Bounds on the magnetization curve of the spin-1/2 Heisenberg antiferromagnet on a modulated simple cubic lattice, J = (1, 1, 2/3, 1/4)

Spins 1/2 sit on an infinite simple cubic lattice with a periodic pattern of couplings. Its 3D cell has two sites (A, B), and A(1,0,0) is A shifted by (1,0,0) cells. Each cell's six bonds form four symmetry classes:
class 1, J₁ = 1: A–A(1,0,0) (making chains)
class 2, J₂ = 1: A–B(0,1,0), A–B(0,0,1) (making chains)
class 3, J₃ = 2/3: B–B(1,0,0) (making chains)
class 4, J₄ = 1/4: A–B, A–B(0,1,1) (making chains)
H = Σ J Sᵢ·Sⱼ − h Σ Sᶻᵢ counts each bond once, with ħ = 1. Bound the ground-state energy per site e at every h ≥ 0, and the field h* at which all spins become polarized.

Decimal bounds and ranges are rounded outwards (lower ends down, upper ends up). Gaps and the trial energy's size come from the rounded bounds.

Let c₁, c₂, c₃, c₄ be the mean of ⟨S·S⟩ over each class, and m that of ⟨Sᶻ⟩, which by site letter is m = (1/2)m(A) + (1/2)m(B). Then e = (1/2)c₁ + c₂ + (1/3)c₃ + (1/4)c₄ − hm. A piece with total spin T has Tᶻ ≤ T, so any rising line under its levels, plotted against T, is an operator inequality in Tᶻ. Averaged over the piece's symmetry copies, it holds for these means in any state. S₁, S₂, … are a piece's spins as listed, and a sum of spins shares its letter with its quantum number.

The bond A–A(1,0,0) has levels −3/4, 1/4 at T = 0, 1, so c₁ ≥ max[−3/4, 2m(A) − 3/4].
The bond A–B(0,1,0) likewise gives c₂ ≥ max[−3/4, m(A) + m(B) − 3/4].
The bond B–B(1,0,0) likewise gives c₃ ≥ max[−3/4, 2m(B) − 3/4].
The bond A–B likewise gives c₄ ≥ max[−3/4, m(A) + m(B) − 3/4].
(a) On the six-arm star {A, B, A(1,0,0), A(−1,0,0), B(0,1,0), B(0,0,1), B(0,1,1)}, K = S₂+…+S₇ and T = S₁+K give S₁·K = (1/2)T(T+1) − (1/2)K(K+1) − 3/8. Its lowest level for each T is −1, −3/2, −2, 3/2 at T = 1/2, 3/2, 5/2, 7/2, and Tᶻ averages to 3m(A) + 4m(B). So
  2c₁ + 2c₂ + 2c₄ ≥ max[−2, (21/2)m(A) + 14m(B) − 43/4].
(b) On the square {A, B(1,1,0), A(1,0,0), B(0,1,0)} (opposite corners first), K = S₁+S₂, L = S₃+S₄ and T = K+L give K·L = (1/2)T(T+1) − (1/2)L(L+1) − (1/2)K(K+1). Its lowest level for each T is −2, −1, 1 at T = 0, 1, 2, and Tᶻ averages to 2m(A) + 2m(B). So
  c₁ + 2c₂ + c₃ ≥ max[−2, 2m(A) + 2m(B) − 2, 4m(A) + 4m(B) − 3].
(c) On the two-arm star {A, B(0,1,0), B(0,0,1)}, K = S₂+S₃ and T = S₁+K give S₁·K = (1/2)T(T+1) − (1/2)K(K+1) − 3/8. Its lowest level for each T is −1, 1/2 at T = 1/2, 3/2, and Tᶻ averages to m(A) + 2m(B). So
  2c₂ ≥ max[−1, (3/2)m(A) + 3m(B) − 7/4].

Minimizing e under these, with c₁ ≤ 1/4, c₂ ≤ 1/4, c₃ ≤ 1/4, c₄ ≤ 1/4, |m(A)| ≤ 1/2 and |m(B)| ≤ 1/2, gives a broken line:
h | optimal c₁, c₂, c₃, c₄ | optimal m(A), m(B) | e ≥
0 to 1 | −1/4, −1/2, −3/4, −1/4 | 1/4, −1/4 | −15/16
1 to 3/2 | 1/12, −1/2, −3/4, −7/12 | 1/6, 0 | −41/48 − (1/12)h
3/2 to 11/6 | 0, −1/2, −1/2, −1/2 | 1/8, 1/8 | −19/24 − (1/8)h
11/6 to 5/2 | −9/20, −11/40, −1/20, −11/40 | 3/20, 13/40 | −281/480 − (19/80)h
5/2 to 19/6 | −29/60, −1/4, −1/20, −4/15 | 2/15, 7/20 | −23/40 − (29/120)h
19/6 to 77/18 | −5/12, −1/4, −1/12, −1/4 | 1/6, 1/3 | −79/144 − (1/4)h
above 77/18 | 1/4, 1/4, 1/4, 1/4 | 1/2, 1/2 | 25/48 − (1/2)h
As e is concave in h, and its slope is at least −1/2, only the corners need proof, each by a positive combination of the inequalities. For example:
  h = 0: e = (1/12)c₃ + (1/4)(c₁ + c₂ + c₄) + (1/4)(c₁ + 2c₂ + c₃) + (1/4)c₂ ≥ −1/16 − 1/4 − 1/2 − 1/8 = −15/16
  h = 11/6: e = (1/6)(c₂ − m(A) − m(B)) + (1/12)(c₄ − m(A) − m(B)) + (1/6)(c₁ + c₂ + c₄) + (1/3)(c₁ + 2c₂ + c₃ − 2m(A) − 2m(B)) ≥ −1/8 − 1/16 − 1/6 − 2/3 = −49/48
  h = 77/18: e = (1/2)(c₁ − 2m(A)) + (5/9)(c₂ − m(A) − m(B)) + (1/3)(c₃ − 2m(B)) + (1/4)(c₄ − m(A) − m(B)) + (1/9)(4c₂ − 3m(A) − 6m(B)) ≥ −3/8 − 5/12 − 1/4 − 3/16 − 7/18 = −233/144

Trial states give upper bounds. In the cone state the spins have azimuth 0° at A, 180° at B, advancing by 180°, 0° and 0° per cell along the axes, and one polar angle θ. So e ≤ −(25/48) sin²θ + (25/48) cos²θ − (1/2)h cos θ, which is least at cos θ = (6/25)h, up to 1.
State 1 has all spins up: c₁ = 1/4, c₂ = 1/4, c₃ = 1/4, c₄ = 1/4 and m = 1/2, so e ≤ 25/48 − (1/2)h.

The pieces are added one at a time below. Gaps are relative to 0.520, the size of the trial energy at h = 0. The last column is what the inequalities allow once e is at most the trial energy, before that is rounded.
h | e ≥ from bonds | with (a) | with (b) | with (c) | e ≤ | gap | m over its saturated value
0 | −1.563 | −1.188 | −1.000 | −0.938 | −0.520 (cone) | 80% | ≤ 0.52
1 | −1.563 | −1.188 | −1.000 | −0.938 | −0.580 (cone) | 69% | ≤ 0.64
2 | −1.563 | −1.230 | −1.063 | −1.061 | −0.760 (cone) | 58% | ≤ 0.76
3 | −1.563 | −1.329 | −1.313 | −1.300 | −1.060 (cone) | 46% | 0.12 to 0.88
4 | −1.605 | −1.589 | −1.589 | −1.549 | −1.480 (cone) | 13% | 0.42 to 0.99

Above h = 77/18 the lower bound equals the polarized state's energy, so h* ≤ 77/18. The cone is lower than that state up to h = 25/6. Small tilts εu, with u = 4, −3 on A, B and reversed with each step along the first axis, do better. As Σ(uᵢ − uⱼ)² is 64, 98, 36 and 98 by class, they change a cell's energy by ε²/2 times hΣSᵢuᵢ² − ΣJSᵢSⱼ(uᵢ − uⱼ)² = (25/2)h − 421/8, which is negative for h < 421/100. So 4.210 ≤ h* ≤ 4.278.